Certified bond orders and spin densities of a seven-site cluster with 11 bonds in the Hubbard model

The seven sites have one orbital each, and the 11 bonds are 1–2–3–4–5–6, 1–4, 1–6, 2–4, 2–5, 2–6 and 3–7. The Hamiltonian is H = −t Σ hᵢⱼ + Σ εᵢnᵢ + U Σ nᵢ↑nᵢ↓, where hᵢⱼ = Σσ (c†ᵢσ cⱼσ + h.c.) hops along a bond. Here t = 1 and U = 1, so energies are in units of t. The site energy εᵢ is −3 on site 3, and 0 elsewhere.

Consider the lowest state of this finite lattice model with five electrons and total spin S = Sᶻ = 1/2, or the equal mixture if there are several. We bound its expectation values of 12 local operators X, such as h₃₇, Sᶻ₇, n₁↑n₁↓ and S₃·S₇. A bond's order is ⟨hᵢⱼ⟩/2.

Bounds are rounded outwards (lower ones down, upper ones up). Ratios and percentages come from the printed numbers.

The one-electron levels are −4.301, −2.506, 0 (twice), 0.403, 1.338 and 2.067, so five free electrons leave an open shell, with one in the two orbitals at 0. A Lanczos vector of spin 1/2 over 735 determinants shows that the lowest doublet has ⟨H⟩ ≤ −12.5415, against −12.5045 for the best determinant found, a correlation energy of 0.0370. So that doublet's ⟨X⟩ lies between the least and greatest values over all moments that obey its ceiling on ⟨H⟩, make ⟨A†B⟩ a positive semidefinite matrix, and have ⟨A†Z⟩ = 0 for Z = Σnᵢ − 5 and the total Sᶻ − 1/2 and S⁺. They are also invariant under the symmetry (1↔5). A and B run over 1, cᵢσ, nᵢ, nᵢ↑nᵢ↓, cᵢ↑cᵢ↓ and the spins Sᵢ and the families below, together with adjoints, spin-rotated images and i ↔ j.

level | added | moments | ⟨H⟩ ≥ | room under the ceiling | room/correlation energy | seconds for all X
1 | nᵢ↓cᵢ↑ on the 7 sites | 317 | −12.5770 | 0.0355 | 96% | 2.1
2 | Sᶻᵢcⱼ↑ + S⁻ᵢcⱼ↓ on the 11 bonds | 846 | −12.5646 | 0.0231 | 62% | 17
3 | Sᶻᵢcₖ↑ + S⁻ᵢcₖ↓ on the 7 pairs i, k two bonds apart | 1422 | −12.5489 | 0.0074 | 20% | 60
4 | stationarity conditions, ⟨[H, A†B]⟩ = 0, true of any eigenstate, for A and B of the form cᵢ↑ or nᵢ↓cᵢ↑ | 1512 | −12.5486 | 0.0071 | 19% | 69

Each end of each interval on ⟨X⟩ has its own verified certificate.

X | level 1 | level 2 | level 3 | level 4 | symmetry-averaged trial state
h₁₂ | [0.747, 0.934] | [0.768, 0.918] | [0.8083, 0.8912] | [0.8386, 0.8572] | 0.8539
h₁₄ | [0.46, 0.75] | [0.49, 0.72] | [0.541, 0.667] | [0.588, 0.622] | 0.603
h₁₆ | [0.70, 0.97] | [0.73, 0.95] | [0.785, 0.902] | [0.823, 0.862] | 0.848
h₂₃ | [0.28, 0.70] | [0.32, 0.66] | [0.3910, 0.5780] | [0.4712, 0.4966] | 0.4830
h₃₇ | [0.82, 1.34] | [0.89, 1.31] | [0.9804, 1.2141] | [1.0578, 1.1563] | 1.0935
h₃₇ − h₂₃ | [0.25, 0.95] | [0.33, 0.90] | [0.4563, 0.7705] | [0.5705, 0.6775] | 0.6105
Sᶻ₃ | [−0.064, 0.052] | [−0.054, 0.039] | [−0.0240, 0.0069] | [−0.0138, −0.0033] | −0.0114
Sᶻ₇ | [−0.03, 0.34] | [0.00, 0.31] | [0.100, 0.263] | [0.106, 0.232] | 0.210
n₁↑n₁↓ | [0.011, 0.111] | [0.017, 0.097] | [0.024, 0.065] | [0.025, 0.063] | 0.032
n₃↑n₃↓ | [0.561, 0.751] | [0.589, 0.739] | [0.629, 0.712] | [0.655, 0.686] | 0.675
S₂·S₃ | [−0.32, 0.32] | [−0.057, 0.005] | [−0.0403, −0.0057] | [−0.0372, −0.0086] | −0.0220
S₃·S₇ | [−0.28, 0.28] | [−0.192, −0.075] | [−0.165, −0.100] | [−0.153, −0.114] | −0.132

Level 1 proves that ⟨h₃₇⟩ > ⟨h₂₃⟩. Level 4 proves that the spin density on site 3 is negative. Subtracting level 4's intervals of h₃₇ and h₂₃ would give [0.5612, 0.6851], 1.16 times as wide as bounding the difference itself. Stationarity narrows the intervals by 7% for n₁↑n₁↓ up to 86% for h₂₃.

A worse trial state raises the ceiling. At level 3 the interval for h₂₃ then grows like this:

ceiling raised by | room | interval | width/√room
0 | 0.0074 | [0.3910, 0.5780] | 2.2
0.007 | 0.0144 | [0.3535, 0.6146] | 2.2
0.02 | 0.0274 | [0.3032, 0.6634] | 2.2
0.1 | 0.1074 | [0.1227, 0.8341] | 2.2

From the first row to the third, the width goes as the room to the power 0.50, near the ½ expected if the least energy at fixed ⟨X⟩ is quadratic in ⟨X⟩.